Moment bounds for two spin-1 ions joined by a ligand at 95°

The cluster has six orbitals and eight electrons, with model parameters in eV:
- ions A and B: orbitals d₁ and d₂ at ε = −3.8; U = 4, J = 0.6
- ligand L: orbitals x and y at ε = −6; U = 4, J = 1.2
Each atom has Σ εᵢnᵢ + U Σ nᵢ↑nᵢ↓, plus Kanamori's (U − 5J/2)nᵢnⱼ − 2J Sᵢ·Sⱼ + J(c†ᵢ↑c†ᵢ↓cⱼ↓cⱼ↑ + h.c.) for each pair of its orbitals. The hopping −t Σσ (c†ᵢσ cⱼσ + h.c.) has t = 0.88 for A(d₁)–L(x); t = −0.88 for B(d₁)–L(x); t = 0.81 for A(d₁)–L(y) and B(d₁)–L(y).

E(S) is this finite model's lowest energy with total spin S, measured from −22.8 eV, the rounded minimum without hopping. Do high-degree operators on single atoms or bilinears between atoms give the better lower bound?

Bounds are rounded outwards (lower ones down, upper ones up). Gaps and percentages come from the printed numbers, and those marked ≤ are rounded up.

Writing n(s) for n electrons with spin s, the interacting atoms have these lowest energies at and near their fillings:
- A and B: 1(1/2) at −3.8; 2(0) at −4.2; 2(1) at −5.4; 3(1/2) at −2.4
- L: 2(0) at −9.2; 2(1) at −11.6; 3(1/2) at −12; 4(0) at −12

Without hopping, a lowest state has 2(1) on A, 4(0) on L and 2(1) on B, at −5.4 − 12 − 5.4. With it, numerical eigenvectors give E(0) ≤ −0.81918, E(1) ≤ −0.82352 and E(2) ≤ −0.83197. For certified lower bounds we minimize ⟨H⟩ over symmetric moments that make ⟨X†Y⟩ positive semidefinite for X and Y in one list for the whole cluster, in a state annihilated by Σnᵢ − 8, by the total Sᶻ − S and S⁺, and by operators that lead to an impossible sector. The list always has 1, c, c† and the bilinears within each atom.

One route adds the bilinears between atoms, which gives the D, Q and G conditions. The other makes each interacting atom's density matrix positive, and adds the spin-½ parts of its cubic operators c†cc and quintic ones c†c†ccc, with adjoints, in which just one orbital, a hopping one, appears an odd number of times. For example, with A's orbitals numbered in order, the commutator of c₁↑ with that atom's energy is −3.8c₁↑ + 4n₁↓c₁↑ + 2.2n₂↑c₁↑ + 2.8n₂↓c₁↑ − 0.6S⁻₂c₁↓ + 0.6c†₁↓c₂↓c₂↑. Spin dressing adds Sᶻc↑ + S⁻c↓, with an ion's spin and another atom's hopping electron.

constraints | moments for each S | seconds | E(0) ≥ | E(1) ≥ | E(2) ≥ | gap/|E(1)|
atomic density matrices | 87, 173, 173 | 0.5 | −1.010 | −0.992 | −0.8365 | 20%
those + cubic | 207, 413, 413 | 2.2 | −0.9032 | −0.8815 | −0.83198 | 7.0%
those + cubic + quintic | 487, 973, 973 | 9.8 | −0.8932 | −0.8779 | −0.83198 | 6.6%
DQG | 153, 354, 354 | 1.2 | −0.8235 | −0.82354 | −0.83198 | ≤0.01%
DQG + atomic density matrices | 163, 371, 371 | 2.2 | −0.8235 | −0.82354 | −0.83198 | ≤0.01%
both routes | 523, 1091, 1091 | 19 | −0.8235 | −0.82354 | −0.83198 | ≤0.01%
both + spin dressing | 636, 1343, 1343 | 41 | −0.81979 | −0.82354 | −0.83198 | ≤0.01%

For the triplet, which hopping takes down to −0.824 eV, DQG ends within 0.02 meV, while the atomic route leaves 54.38 meV. The trial states put the triplet 8.45 meV above the quintet, and the table proves at least 8.43 meV. These are some uncertified optimal moments for S = 1, each rounded on its own, where a hop is Σσ (c†c + h.c.).

mean of | first row | with cubic | DQG | last row | trial state, symmetrized
electrons in A(d₁) | 1.000 | 1.067 | 1.103 | 1.103 | 1.103
electrons in A(d₂) | 1.165 | 1.058 | 1.000 | 1.000 | 1.000
electrons in L(x) | 1.748 | 1.859 | 1.887 | 1.887 | 1.887
electrons in L(y) | 1.923 | 1.889 | 1.906 | 1.906 | 1.906
electrons in B(d₁) | 1.000 | 1.067 | 1.103 | 1.103 | 1.103
electrons in B(d₂) | 1.165 | 1.058 | 1.000 | 1.000 | 1.000
spin squared on A | 1.794 | 1.842 | 1.871 | 1.871 | 1.871
spin squared on B | 1.794 | 1.842 | 1.871 | 1.871 | 1.871
hop A(d₁)–L(x) | 0.865 | 0.523 | 0.452 | 0.452 | 0.452
hop A(d₁)–L(y) | 0.282 | 0.444 | 0.407 | 0.407 | 0.407
hop L(x)–B(d₁) | −0.865 | −0.523 | −0.452 | −0.452 | −0.452
hop L(y)–B(d₁) | 0.282 | 0.444 | 0.407 | 0.407 | 0.407
spin product of A and B | −0.784 | −0.835 | −0.904 | −0.904 | −0.904

Scaling every hopping changes the comparison as follows, leaving out S = 2 (within 1 meV throughout).

S | factor | E(S) ≤ | with cubic | gap | DQG | gap
0 | 0.25 | −0.058885 | −0.05942 | 0.91% | −0.058921 | 0.061%
0 | 0.5 | −0.22776 | −0.2354 | 3.4% | −0.22823 | 0.21%
0 | 2 | −2.7232 | −3.147 | 16% | −2.7622 | 1.4%
0 | 4 | −11.0097 | −11.0844 | 0.68% | −11.0272 | 0.16%
1 | 0.25 | −0.058919 | −0.05929 | 0.63% | −0.058920 | ≤0.01%
1 | 0.5 | −0.22820 | −0.2334 | 2.3% | −0.22822 | ≤0.01%
1 | 2 | −2.6967 | −3.034 | 13% | −2.7082 | 0.43%
1 | 4 | −9.0261 | −9.272 | 2.7% | −9.0319 | 0.064%